Bounds on the spin states of a ligand-bridged pair of spin-3/2 ions, with a hole

The cluster has seven orbitals and seven electrons, with model parameters in eV:
- ions A and B: orbitals d₁, d₂ and d₃ at ε = −12; U = 6, J = 1
- ligand L: orbital p at ε = −4; U = 4
Each atom has Σ εᵢnᵢ + U Σ nᵢ↑nᵢ↓, plus Kanamori's (U − 5J/2)nᵢnⱼ − 2J Sᵢ·Sⱼ + J(c†ᵢ↑c†ᵢ↓cⱼ↓cⱼ↑ + h.c.) for each pair of its orbitals. The hopping −t Σσ (c†ᵢσ cⱼσ + h.c.) has t = 0.8 for A(d₁)–L(p) and B(d₁)–L(p).

E(S) is this finite model's lowest energy with total spin S, measured from −58 eV, the rounded minimum without hopping. Which spin is lowest, and how much of the Hilbert space does a proof need?

Bounds are rounded outwards (lower ones down, upper ones up, after a tiny safety margin that can shift even round values). Unless stated otherwise, differences and percentages come from the printed numbers, and those marked ≤ are rounded up.

Write n(s) for an atom with n electrons and spin s. The atomic multiplets used below are
- A and B: 2(1) at −21; 2(0) at −19; 3(3/2) at −27; 3(1/2) at −24; 4(1) at −25; 4(0) at −23
- L: 0(0) at 0; 1(1/2) at −4; 2(0) at −4

Sort the states of spin S into classes by the multiplet on each atom, merging classes that differ by a symmetry of the bond pattern. If a state's parts have lengths xₖ, then ⟨H⟩ ≥ Σ fₖxₖ² − 2Σ τₖₗxₖxₗ, where fₖ is class k's atomic energy and τₖₗ, for l < k, is the norm of the hopping between two classes. So this comparison matrix's lowest eigenvalue bounds E(S) from below. H also conserves the parity of the electron count in each of {A(d₁), L(p), B(d₁)}, A(d₂), A(d₃), B(d₂) and B(d₃), so each parity sector can have its own matrix, and E(S) is at least the least of their bounds. Numerically a lowest state lies in (odd, odd, odd, odd, odd) for S = 1/2 and 5/2. There the matrix has 13 classes for S = 1/2 and five classes for S = 5/2.

class | A L B | f | τ to earlier rows, S = 1/2 | τ to earlier rows, S = 5/2 | x² at the bound, S = 5/2 | true weight
1 | 3(3/2) 1(1/2) 3(3/2) | 0 | – | – | 0.920 | 0.920
2 | 3(3/2) 1(1/2) 3(1/2) | 3 | – | – | 0.005 | 0.005
3 | 3(1/2) 1(1/2) 3(1/2) | 6 | – | no such state | – | –
4 | 3(3/2) 2(0) 2(1) | 6 | 1.03 to 1, 0.653 to 2 | 1.22 to 1, 0.653 to 2 | 0.037 | 0.037
5 | 4(1) 0(0) 3(3/2) | 6 | 1.03 to 1, 0.653 to 2 | 1.22 to 1, 0.653 to 2 | 0.037 | 0.037
6 | 4(1) 1(1/2) 2(1) | 8 | 0.800 to 4, 0.800 to 5 | 0.800 to 4, 0.800 to 5 | 0.001 | 0.001
7 | 3(1/2) 2(0) 2(1) | 9 | 0.924 to 2, 0.800 to 3, 0.800 to 6 | no such state | – | –
8 | 4(1) 0(0) 3(1/2) | 9 | 0.924 to 2, 0.800 to 3, 0.800 to 6 | no such state | – | –
9 | 4(0) 1(1/2) 2(1) | 10 | 0.800 to 7 | no such state | – | –
10 | 4(1) 1(1/2) 2(0) | 10 | 0.800 to 8 | no such state | – | –
11 | 3(1/2) 2(0) 2(0) | 11 | 1.39 to 3, 0.800 to 10 | no such state | – | –
12 | 4(0) 0(0) 3(1/2) | 11 | 1.39 to 3, 0.800 to 9 | no such state | – | –
13 | 4(0) 1(1/2) 2(0) | 12 | 0.800 to 11, 0.800 to 12 | no such state | – | –

With their entries unrounded, the matrices' lowest eigenvalues are at least −0.3603 and −0.4901. Next, keep all states below a cut in f. Alone they give an upper bound. Keeping their coupling to the rest, whose own block is replaced by floors from its comparison matrix, gives a lower bound. For S = 5/2 the cuts keep 2, 18 and 48 of 48 states. The last row is a verified diagonalization, and the others took 3.4 s in all.

method | E(1/2) | E(3/2) | E(5/2) | E(7/2)
classes by charge alone | ≥ −0.609 | ≥ −0.609 | ≥ −0.596 | ≥ −0.001
classes by multiplet | ≥ −0.368 | ≥ −0.440 | ≥ −0.499 | ≥ −0.001
classes by multiplet and parity | ≥ −0.361 | ≥ −0.429 | ≥ −0.491 | ≥ −0.001
cut at 1 eV | [−0.361, 0.001] | [−0.429, 0.001] | [−0.491, 0.001] | [−0.001, 0.001]
cut at 6 eV | [−0.361, 0.001] | [−0.429, 0.001] | [−0.491, 0.001] | [−0.001, 0.001]
cut at 10 eV | [−0.357, −0.356] | [−0.425, −0.424] | [−0.491, −0.490] | [−0.001, 0.001]
all states | [−0.3568, −0.3567] | [−0.4242, −0.4241] | [−0.4901, −0.4900] | [−0.0001, 0.0001]

For S = 5/2 the multiplet bound in the sector shown is tight to 10⁻⁶ eV before rounding. The ground state is a sextet, and the quartet is 65.8 to 66.0 meV higher. Given its upper bound, the rows down to classes by multiplet already exclude the other spins shown.

With every hopping scaled, the bound by multiplet and parity and a numerical eigenvector give these brackets.

factor | E(1/2) | E(3/2) | E(5/2) | E(7/2) | width/|E(5/2)|
0.25 | [−0.02225, −0.02223] | [−0.02668, −0.02666] | [−0.03110, −0.03109] | [−0.00001, 0.00001] | ≤0.04%
0.5 | [−0.08921, −0.08900] | [−0.10677, −0.10659] | [−0.12411, −0.12410] | [−0.00001, 0.00001] | ≤0.01%
1.5 | [−0.820, −0.801] | [−0.976, −0.939] | [−1.06995, −1.06994] | [−0.00001, 0.00001] | ≤0.01%
2 | [−1.470, −1.409] | [−1.760, −1.619] | [−1.81454, −1.81453] | [−0.00001, 0.00001] | ≤0.01%